The mean repulsion in the lowest ¹S level of Fe²²⁺, from bounds on energies

Fe²²⁺ has four electrons around a clamped point nucleus of charge Z = 26. In the continuum, H = Σᵢ(pᵢ²/2 − 26/rᵢ) + Σᵢ<ⱼ 1/rᵢⱼ hartree. The sector ¹S has spin 0, L = 0 and even parity, with multiplets at E₁ ≤ E₂ ≤ …. Enclose the mean of A = Σᵢ<ⱼ 1/rᵢⱼ in the exact state at E₁.

Bounds are rounded outwards (lower ones down, upper ones up), with the last percentage rounded down. Widths and that percentage come from the printed numbers.

Let E(s) be the lowest ¹S level of H + sA. Using the exact state as a trial function for it gives E(s) ≤ E₁ + s⟨A⟩. So an upper bound on E₁ and a lower bound on E(s) confine ⟨A⟩, from below if s > 0 and from above if s < 0. With 320 Gaussians exp(−Σ aᵢⱼ rᵢ·rⱼ), projected on ¹S, E₁ ≤ −805.3377. That state has ⟨A⟩ = 38.781, which isn't a bound. A separate calculation gives E₁ ≥ −805.354 and E₂ ≥ −799.891.

The free step is s = −1, where the sector begins with 1s²2s² and 1s²2p² at −845. It gives ⟨A⟩ ≤ 39.663. For comparison, unscreened orbitals (94.9% 1s²2s² and 5.1% 1s²2p²) have 1.5593Z = 40.542.

Smaller steps need Temple's inequality, and so a lower bound ρ on the second level of H + sA. For s > 0, A ≥ 0 lets ρ stay at −799.891. For s < 0, H + sA = (1 − |s|)H + |s|(H − A), so ρ = −799.891(1 − |s|) − 845|s| will do. We reoptimize the Gaussians for each s, and use the form of the inequality that weights the residual by inverse kinetic energy, in ball arithmetic. The sixth column is the width of E(s)'s enclosure divided by the size of s.
s | ρ | E(s) ≤ | E(s) ≥ | ⟨A⟩ | width per step | seconds
−0.05 | −802.147 | −807.2789 | −807.3263 | ≤ 39.772 | 0.95 | 140
−0.02 | −800.794 | −806.1136 | −806.1599 | ≤ 41.11 | 2.3 | 140
−0.005 | −800.117 | −805.5316 | −805.5773 | ≤ 47.92 | 9.1 | 140
0.005 | −799.891 | −805.1438 | −805.1911 | ≥ 29.32 | 9.5 | 150
0.02 | −799.891 | −804.5624 | −804.6159 | ≥ 36.09 | 2.7 | 140
0.05 | −799.891 | −803.4008 | −803.4730 | ≥ 37.29 | 1.4 | 140

The best steps are 0.05 and −1, so 37.29 ≤ ⟨A⟩ ≤ 39.663, a width of 6.1% of 38.781. At s = 0 the same inequality gives E₁ ≥ −805.3858, a width of only 0.048.

With −805.354 ≤ E₁ ≤ −805.3377, the virial theorem 2E₁ = ⟨A⟩ − 26⟨Σ1/rᵢ⟩ puts ⟨Σ1/rᵢ⟩ in [63.383, 63.476], against 65.00 without repulsion. By Jensen's inequality the mean distance between two electrons is at least 6/39.663 ≥ 0.151, and the trial state's is 0.246. The unscreened 40.542 is at least 2.2% too high.